A moment bootstrap for the periodic Anderson model on the diamond lattice at n = 7/4

Spin-½ electrons move on an infinite three-dimensional lattice with sites A and B in each cell. Each site i also has a second orbital, labelled i′. Each cell's bonds, with the far end's cell offset in brackets, are A–B, B–A(1,0,0), B–A(0,1,0), B–A(0,0,1). Each site has four bonds.

  H = −Σ_bonds t T_ij + Σ_sites [U₂ d_i′ + ε′ n_i′ − v T_ii′],

with T_ij = Σ_σ (c†_iσ c_jσ + h.c.), n_i = n_i↑ + n_i↓ and d_i = n_i↑ n_i↓. Here t = 1, U₂ = 4, ε′ = −1 and v = 0.5. There are n = 7/4 electrons per site, or 7/2 per cell, and e is the ground-state energy per site. Which families of operators raise the lower bound on e most?

Bounds on e are rounded outwards (lower ones down, upper ones up). Gaps and percentages come from the rounded bounds.

For any operators O_a, the matrix ⟨O_a† O_b⟩ is positive semidefinite. The expectation values (moments) of a ground state averaged over the symmetries of H obey this. So the least energy of all symmetric moments that do, and that have the given density, is a lower bound, which a sum of squares certifies. Sites are named by position, so B100 is site B of cell (1,0,0). The equations of motion
  [c↑(A111), H] = −[c↑(B011) + c↑(B101) + c↑(B110) + c↑(B111)] − 0.5 c↑(A111′),
  [c↑(A000′), H] = −0.5 c↑(A000) − c↑(A000′) + 4 n↓(A000′) c↑(A000′)
suggest which O to try.

Positive density matrices on single bonds, kept throughout, give e ≥ −4.8193. At that optimum the amplitudes g = ⟨c†_i↑ c_j↑⟩ around the unprimed orbital of a site, with j = i′ included, have Σg² = 4 × 0.4917² + 0.0690² ≈ 0.972, above Pauli's limit ⟨n↑⟩(1 − ⟨n↑⟩) = 0.497 × 0.503 ≈ 0.250. Operators are taken from windows: those of radius 0 and 1, counted in bonds, around the sites A000 B000 A001 hold 3 and 11 sites. Taking as O every c_i and c†_i in the largest window gives −3.0163. That optimum has Σg² = 4 × 0.217² + 0.179² ≈ 0.220. The orbital is empty, spin up, spin down or doubly occupied with probabilities 0.264, 0.325, 0.325 and 0.086, for which Cauchy–Schwarz allows 0.325(√0.264 + √0.086)² ≈ 0.212, so no state has these moments. Adding all on-site c†cc gives −2.9224.

Upper bounds come from trial states. Uncorrelated sites, filled at random so as to minimize just the on-site terms, have energy about −1.4127. A Hartree–Fock state (local spins up to 0.44 per orbital, a net spin of 0.42 per site) gives e ≤ −2.7611. Separate rods holding 5/8 of the bonds, in matrix-product states of bond dimension 50, give e ≤ −2.4142. A gap is the distance from a lower bound to −2.7611, relative to the energy −1.4127 + 2.7611 = 1.3484 gained over the uncorrelated sites.

Each round now tries every remaining family and keeps the best. One-site operators fill the window of radius 1, and the others that of radius 0, which has 2 bonds. Here a pair i, j is a bond; ñ_i = n_i − 1; b_iσ = (2n_i,−σ − 1)c_iσ; S is the spin. Adjoints and all spin components are included, and an index may be primed. A ground state also has ⟨[H, O]⟩ = 0, which is tried for number-conserving O of low degree whose equation needs no new moments. Trials above a size limit were skipped. Each entry is the rise of the rounded lower bound, in percent of the distance 0.1613 from −2.9224 to the upper bound, and 0 stands for anything under 0.05.
family | new moments at first | round 1 | round 2
{n_i, n_i², S_i S_i′, c†_i c_i′, S_i, c†_i c_j} | 385 | 0 | not tried
{c_i c_i, c_i c_j} | 113 | 0 | 0
ñ_i c_j | 275 | 0 | 0
S_i c_j | 333 | 1.2 | not tried
c†_i c_j c_j | 275 | 0 | 0
S_i S_j | 16 | 0 | 0
S_i b_j | 333 | 1.3 | kept
ñ_i b_j | 275 | 0 | 0
⟨[H, O]⟩ = 0 | 0 | 0.4 | 0.9
Once S_i b_j is in, the gain from ⟨[H, O]⟩ = 0 grows from 0.4% to 0.9%.

In the ladder each row adds to those above it. The last columns are some uncertified means at one optimum. Sums and limits use their unrounded values.
added | moments | largest matrix | seconds for this solve alone | lower bound | gap | d_i′ | n_i′ | T_ii′ | T_ij | Σg² | its Cauchy–Schwarz limit
bonds only | 512 | 36 | 0.9 | −4.8193 | 153% | 0.002 | 0.756 | 0.276 | 1.967 | 0.972 | 0.250
c_i | 531 | 36 | 1 | −3.0163 | 19% | 0.001 | 0.928 | 0.717 | 0.867 | 0.220 | 0.212
on-site c†cc | 906 | 110 | 3 | −2.9224 | 12% | 0.004 | 0.924 | 0.468 | 0.891 | 0.212 | 0.242
S_i b_j | 1239 | 126 | 5 | −2.9203 | 12% | 0.004 | 0.924 | 0.455 | 0.892 | 0.212 | 0.242
⟨[H, O]⟩ = 0 | 1239 | 126 | 5 | −2.9189 | 12% | 0.004 | 0.926 | 0.458 | 0.891 | 0.211 | 0.242
A spin with four neighbours has Σ_j S_i·S_j ≥ −1.5. In the row 'bonds only', the unprimed orbital of a site holds a spin with probability 0.500, which allows −0.750, yet the sum is −1.451. The later rows respect this to 0.01 on that orbital.

From the bound −2.9189 after round 2, leaving out c_i costs 1.2891; on-site c†cc costs 0.0648; S_i b_j costs 0.0028; ⟨[H, O]⟩ = 0 costs 0.0014.

The gap 0.1578 of the best bound splits among the terms of H by the difference of their uncertified means:
term | coefficient per site | mean in the bound | in the best trial state | part of the gap
d_i′ | 4 | 0.00440 | 0.00513 | 0.0029
n_i′ | −1 | 0.92649 | 0.88506 | 0.0414
T_ii′ | −0.5 | 0.45756 | 0.47564 | −0.0090
T_ij | −2 | 0.89058 | 0.82939 | 0.1224
These approximate parts add up to 0.1577.

Result: −2.9189 ≤ e ≤ −2.7611, a gap of 12%.